Barta and Temple with polynomials for a quadratic-plus-quartic potential in a disc

(a) A particle in the unit disc, with ψ = 0 on the boundary, has H = −∇² + V with V = 4r² − 8r⁴ (ħ²/2m = 1). E₀ is its lowest energy. Enclose E₀.
(b) As in (a), with V = 8r² − 8r⁴.
(c) As in (a), with V = 20r² − 8r⁴.

Bounds are rounded outwards (lower ones down, upper ones up), the second level without V is rounded down, and energy variances are rounded up. Gaps and percentages come from the rounded numbers as printed.

(a) The ground state has no node, so work among radial states. Here ∇²ψ = ψ″ + ψ′/r, with weight r.

If ψ > 0 inside, Barta's inequality gives E₀ ≥ inf U, where U = Hψ/ψ.

For ψ = (1 − r²)(1 − 3r²/10) = 1 − 13r²/10 + 3r⁴/10, Hψ = 26/5 − 4r²/5 − 66r⁴/5 + 58r⁶/5 − 12r⁸/5, and
  (1 − r)(1 + r)(10 − 3r²)(U − 26/5) = 298r²/5 − 738r⁴/5 + 116r⁶ − 24r⁸ = r²(r² − 3/4)²(80 − 24r²) + r²(73/5 − 141r²/10) ≥ 0
so E₀ ≥ 26/5 = 5.2.

For ψ = (1 − r²)(1 − 7r²/16 + r⁴/8) = 1 − 23r²/16 + 9r⁴/16 − r⁶/8, Hψ = 23/4 − 5r² − 37r⁴/4 + 55r⁶/4 − 5r⁸ + r¹⁰, and
  (1 − r)(1 + r)(16 − 7r² + 2r⁴)(U − 23/4) = 209r²/4 − 799r⁴/4 + 463r⁶/2 − 80r⁸ + 16r¹⁰ = r²(r² − 1/2)²[16(r² − 2)² + 1399/80] + (6561/80)r²(r² − 101/162)² ≥ 0
so E₀ ≥ 23/4 = 5.75.

Without V the second level of this sector is j² > 30, with j the second zero of the Bessel function of order 0. As
  V + 4 = 4 + 4r² − 8r⁴ = (1 − r²)(4 + 8r²) ≥ 0
H's second level is E₁ ≥ 30 − 4 = 26 = ρ. If E₁ ≥ ρ, then (H − E₀)(H − ρ) ≥ 0, so a state of mean energy η < ρ and variance σ² gives Temple's bounds η − σ²/(ρ − η) ≤ E₀ ≤ η.

For ψ = 1 − 4r²/3 + r⁴/3, (H − 6)ψ = −2/3 + 20r²/3 − 46r⁴/3 + 12r⁶ − 8r⁸/3. Averaging over the normalized measure, ⟨rⁿ⟩ = 2/(n + 2). Then
  ‖ψ‖² = ⟨1 − 8r²/3 + 22r⁴/9 − 8r⁶/9 + r⁸/9⟩ = 1 − 4/3 + 22/27 − 2/9 + 1/45 = 38/135
  (ψ, (H − 6)ψ) = ⟨−2/3 + 68r²/9 − 220r⁴/9 + 104r⁶/3 − 214r⁸/9 + 68r¹⁰/9 − 8r¹²/9⟩ = −2/3 + 34/9 − 220/27 + 26/3 − 214/45 + 34/27 − 8/63 = 2/315
  ‖(H − 6)ψ‖² = ⟨4/9 − 80r²/9 + 584r⁴/9 − 1984r⁶/9 + 1196r⁸/3 − 3632r¹⁰/9 + 2032r¹²/9 − 64r¹⁴ + 64r¹⁶/9⟩ = 4/9 − 40/9 + 584/27 − 496/9 + 1196/15 − 1816/27 + 2032/63 − 8 + 64/81 = 104/2835
so η = 6 + (2/315)/(38/135) = 801/133 and σ² = (104/2835)/(38/135) − (3/133)² < 0.13. Thus E₀ ≥ 801/133 − 0.13/(26 − 801/133) > 6.0160.

So 6.0160 ≤ E₀ ≤ 6.0226, a gap of 0.11% of the kinetic energy (5.79). Numerically (uncertified) E₀ ≈ 6.01871. On the same scale the lower bounds 5.2000, 5.7500 and 6.0160 miss it by 14%, 4.6% and 0.047%, and the upper by 0.067%.

(b) For ψ = (1 − r²)(1 − r²/3) = 1 − 4r²/3 + r⁴/3, Hψ = 16/3 + 8r²/3 − 56r⁴/3 + 40r⁶/3 − 8r⁸/3, and
  (3 − r²)(U − 16/3) = 88r²/3 − 32r⁴ + 8r⁶ = r²(1 − r²)(24 − 8r²) + 16r²/3 ≥ 0
so E₀ ≥ 16/3 > 5.3333.

For ψ = (1 − r²)(1 − 16r²/25 + 8r⁴/25) = 1 − 41r²/25 + 24r⁴/25 − 8r⁶/25, Hψ = 164/25 − 184r²/25 − 48r⁴/5 + 104r⁶/5 − 256r⁸/25 + 64r¹⁰/25, and
  (1 − r)(1 + r)(25 − 16r² + 8r⁴)(U − 131/20) = 1/4 + 1691r²/20 − 1986r⁴/5 + 2862r⁶/5 − 256r⁸ + 64r¹⁰ = r²(r² − 1/2)²[64(r² − 3/2)² + 782/5] + 64r²(r² − 61/160)² + 59r²/400 + 1/4 ≥ 0
so E₀ ≥ 131/20 = 6.55.

As
  V = 8r² − 8r⁴ = 8r²(1 − r²) ≥ 0
H's second level is E₁ ≥ 30 = ρ.

For ψ = 1 − 3r²/2 + 5r⁴/8 − r⁶/8, (H − 7)ψ = −1 + 17r²/2 − 159r⁴/8 + 143r⁶/8 − 6r⁸ + r¹⁰. Averaging over the normalized measure, ⟨rⁿ⟩ = 2/(n + 2). Then
  ‖ψ‖² = ⟨1 − 3r² + 7r⁴/2 − 17r⁶/8 + 49r⁸/64 − 5r¹⁰/32 + r¹²/64⟩ = 1 − 3/2 + 7/6 − 17/32 + 49/320 − 5/192 + 1/448 = 593/2240
  (ψ, (H − 7)ψ) = ⟨−1 + 10r² − 133r⁴/4 + 425r⁶/8 − 2963r⁸/64 + 757r¹⁰/32 − 479r¹²/64 + 11r¹⁴/8 − r¹⁶/8⟩ = −1 + 5 − 133/12 + 425/32 − 2963/320 + 757/192 − 479/448 + 11/64 − 1/72 = −151/5040
  ‖(H − 7)ψ‖² = ⟨1 − 17r² + 112r⁴ − 2989r⁶/8 + 45497r⁸/64 − 26065r¹⁰/32 + 36801r¹²/64 − 1017r¹⁴/4 + 287r¹⁶/4 − 12r¹⁸ + r²⁰⟩ = 1 − 17/2 + 112/3 − 2989/32 + 45497/320 − 26065/192 + 36801/448 − 1017/32 + 287/36 − 6/5 + 1/11 = 17069/221760
so η = 7 + (−151/5040)/(593/2240) = 36755/5337 and σ² = (17069/221760)/(593/2240) − (604/5337)² < 0.278. Thus E₀ ≥ 36755/5337 − 0.278/(30 − 36755/5337) > 6.8748.

So 6.8748 ≤ E₀ ≤ 6.8869, a gap of 0.21% of the kinetic energy (5.80). Numerically (uncertified) E₀ ≈ 6.87804. On the same scale the lower bounds 5.3333, 6.5500 and 6.8748 miss it by 27%, 5.7% and 0.056%, and the upper by 0.15%.

(c) For ψ = (1 − r²)(1 − r²/3) = 1 − 4r²/3 + r⁴/3, Hψ = 16/3 + 44r²/3 − 104r⁴/3 + 52r⁶/3 − 8r⁸/3, and
  (3 − r²)(U − 16/3) = 196r²/3 − 44r⁴ + 8r⁶ = 8r²(r² − 11/4)² + 29r²/6 ≥ 0
so E₀ ≥ 16/3 > 5.33.

For ψ = (1 − r²)(1 − 9r²/8 + 3r⁴/4) = 1 − 17r²/8 + 15r⁴/8 − 3r⁶/4, Hψ = 17/2 − 10r² − 47r⁴/2 + 109r⁶/2 − 30r⁸ + 6r¹⁰, and
  (1 − r)(1 + r)(8 − 9r² + 6r⁴)(U − 17/2) = 129r²/2 − 631r⁴/2 + 487r⁶ − 240r⁸ + 48r¹⁰ = r²(r² − 1/2)²[48(r² − 2)² + 1223/24] + (961/24)r²(r² − 19/62)² ≥ 0
so E₀ ≥ 17/2 = 8.5.

As
  V = 20r² − 8r⁴ = r²(20 − 8r²) ≥ 0
H's second level is E₁ ≥ 30 = ρ.

For ψ = 1 − 3r²/2 + r⁴/2, (H − 9)ψ = −3 + 51r²/2 − 85r⁴/2 + 22r⁶ − 4r⁸. Averaging over the normalized measure, ⟨rⁿ⟩ = 2/(n + 2). Then
  ‖ψ‖² = ⟨1 − 3r² + 13r⁴/4 − 3r⁶/2 + r⁸/4⟩ = 1 − 3/2 + 13/12 − 3/8 + 1/20 = 31/120
  (ψ, (H − 9)ψ) = ⟨−3 + 30r² − 329r⁴/4 + 197r⁶/2 − 233r⁸/4 + 17r¹⁰ − 2r¹²⟩ = −3 + 15 − 329/12 + 197/8 − 233/20 + 17/6 − 2/7 = 89/840
  ‖(H − 9)ψ‖² = ⟨9 − 153r² + 3621r⁴/4 − 4599r⁶/2 + 11809r⁸/4 − 2074r¹⁰ + 824r¹² − 176r¹⁴ + 16r¹⁶⟩ = 9 − 153/2 + 1207/4 − 4599/8 + 11809/20 − 1037/3 + 824/7 − 22 + 16/9 = 4159/2520
so η = 9 + (89/840)/(31/120) = 2042/217 and σ² = (4159/2520)/(31/120) − (89/217)² < 6.23. Thus E₀ ≥ 2042/217 − 6.23/(30 − 2042/217) > 9.10.

So 9.10 ≤ E₀ ≤ 9.42, a gap of 5.3% of the kinetic energy (6.04). Numerically (uncertified) E₀ ≈ 9.233. On the same scale the lower bounds 5.33, 8.50 and 9.10 miss it by 65%, 12% and 2.2%, and the upper by 3.1%.